Gap of the AKLT model on a decorated honeycomb lattice

Put a spin 3/2 on each vertex of degree 3 of the honeycomb lattice (the hubs), and 3 spins 1 along each edge. H sums, over neighbouring pairs, the projector on their highest total spin. Its unique ground state Ω has one spin-½ singlet on each bond. Bound the gap Δ on all large tori.

All bounds and ranges are rounded outwards (lower limits down, upper ones up). The percentage width comes from the printed bounds.

A star is a hub with ℓ sites on each leg. Its zero-energy states are labelled by a free spin ½ at the end of each leg. Their Gram matrix is the hub's symmetrizer, with each site multiplying its leg's σᶻ by −1/3 and σˣ, σʸ by −1/3. Normalized to mean 1, it has the eigenvalues
ℓ = 1: 8/9 (×4), 10/9 (×4)
ℓ = 2: 80/81 (×4), 82/81 (×4)

Neighbouring stars share 2ℓ − 3 sites. Let δ be the cosine of the least nonzero angle between their zero-energy spaces, which such Gram matrices determine. The projectors P on the stars' excited states obey {P,P′} ≥ −δ(P + P′), and other pairs commute. So ΣP has a gap of at least 1 − 3δ:
ℓ | shared sites b | (1/3)ᵇ, for comparison | δ ≤ | 1 − 3δ ≥ | seconds, including any work on the star's gap below
2 | 1 | 0.333 | 0.35 | −0.05 | 0.03
3 | 3 | 0.0370 | 0.0385 | 0.884 | 0.1

The star with ℓ = 1 can be diagonalized. Its lowest sectors:
Sᶻ | states | zero modes | next level ≥
1/2 | 22 | 3 | 0.2834
3/2 | 17 | 1 | 0.2834
5/2 | 10 | 0 | 0.2834
7/2 | 4 | 0 | 1.1999
Longer legs are glued on one at a time, each sharing one site with the star. Parts with gaps e and e′, whose zero-energy spaces meet at cosine d, have a joint gap of at least [e + e′ − √((e − e′)² + 4ee′d²)]/2. A star's terms add up to at least eP, and no bond lies in more than two stars, so H ≥ (e/2)ΣP.
For ℓ = 3, a leg has e′ ≥ 0.4999. The steps have d ≤ 0.454, 0.429, 0.387 and leave e ≥ 0.189, 0.14, 0.112. So Δ ≥ 0.112 × 0.884/2 ≥ 0.0495.

Upper bound. Act on Ω with Σ(−1)ⁱuᵢOᵢ over the spins 1 of one edge, which by symmetry gives a state orthogonal to it. On that edge and its two hubs, Ω is an unknown mixture within 9 zero-energy states, so the trial energy lies between the extreme eigenvalues of a problem of that size. Where O = Sᶻ and S⁺ share a u, only the better is listed:
O | u | trial energy
S⁺ | 1, 1, 1 | 0.397 to 0.506
S⁺ | 5, 1, 5 | 0.376 to 0.504

So the model is gapped, with 0.0495 ≤ Δ ≤ 0.504, a width of 90% of the upper bound.